Bound states of a waveguide dead end with one lead

↑ · · A · ·
B C D E F G
· H · · · ·

The lettered columns are 3, 5, 5, 3, 4 and 4 wide, and the rows, from the top, 4, 3 and 4 high. The arrow continues its row or column to infinity. With hard walls, bound the eigenvalues λₙ of −∇² below the continuum.

Bounds are rounded outwards (lower ones down, upper ones up). Gaps and binding energies come from the printed numbers.

The lead is 3 wide, so the continuum's edge is π²/9 = 1.096623. Hersch's method gives each shared border its own number p, and adds p∫ψ² over that border to the energy on one side and −p∫ψ² on the other, which changes nothing in total. Each piece then separates into intervals with these Robin coefficients at their ends (∞ at walls), and λ₁ is at least the lowest piece's level. The table gives each interval's two coefficients and its ground state, with rounded constants and coordinates measured within the piece, and adds up the exact levels, each rounded down.

piece | x ends: ground state | y ends: ground state | level ≥
A | (∞, ∞): sin(πx/3) | (−0.78, ∞): sinh(0.777(4−y)) | 1.096 − 0.604 = 0.492
B | (∞, −0.45): sinh(0.354x) | (∞, 0.78): sin(0.784y) | −0.126 + 0.615 = 0.489
C | (0.45, 0.77): sin(0.391(5−x) + 0.47) | (0.1, ∞): sin(0.580(3−y)) | 0.153 + 0.336 = 0.489
D | (−0.77, 0.38): cosh(0.770(5−x) + 0.54) | (∞, ∞): sin(πy/3) | −0.594 + 1.096 = 0.502
E | (−0.38, 0.77): sinh(0.345(3−x) + 0.48) | (∞, 0.78): sin(0.784y) | −0.120 + 0.615 = 0.495
F | (−0.77, 0.78): sinh(0.770(4−x) + 2.5) | (∞, ∞): sin(πy/3) | −0.593 + 1.096 = 0.503
G | (−0.78, ∞): sinh(0.777(4−x)) | (∞, ∞): sin(πy/3) | −0.604 + 1.096 = 0.492
H | (∞, ∞): sin(πx/5) | (∞, −0.1): sin(0.316y) | 0.394 + 0.099 = 0.493

The lead at B, with p = −0.78, has π²/9 − 0.78² ≥ 0.488. So λ₁ ≥ 0.488.

Cutting off a lead 1.5 widths down with a Robin wall of coefficient κ leaves a tail that costs at least its threshold minus κ². So λₙ is at least the smaller of that and the cut region's n-th level, which finite elements bound by Lehmann–Goerisch. The same functions, with tails that decay at the rate κ, give upper bounds. Binding is the edge minus the upper bound.

n | κ | lower | upper | binding/edge | gap/binding
1 | 0.7511 | 0.532220 | 0.532224 | 51.5% | 0.00071%
2 | 0.4588 | 0.886027 | 0.886060 | 19.2% | 0.016%
3 | 0.3084 | 1.00142 | 1.00146 | 8.68% | 0.042%
4 | 0.02424 | 1.096012 | 1.096032 | 0.054% | 3.4%

Neumann cuts at the arrows' tails leave level 5 at or above 1.219, so exactly four levels lie below the edge. The maps give the trial probabilities in percent (uncertified), with the sign of ψ, or ± where both signs matter.

n = 1, with under 1% in the lead:
 ·  ·  · <1  ·  ·
 2 46  1 <1 <1 <1
 · 51  ·  ·  ·  ·

n = 2, with under 1% in the lead:
  ·   ·   · +16   ·   ·
 <1  <1 +12 +61 +11  <1
  ·  <1   ·   ·   ·   ·

n = 3, with 19% in the lead:
  ·   ·   ·  <1   ·   ·
+37 +20  <1  <1  <1  <1
  · −24   ·   ·   ·   ·

n = 4, with 42% in the lead:
  ·   ·   ·  <1   ·   ·
 −4 +21 +13  <1  −1  <1
  · −19   ·   ·   ·   ·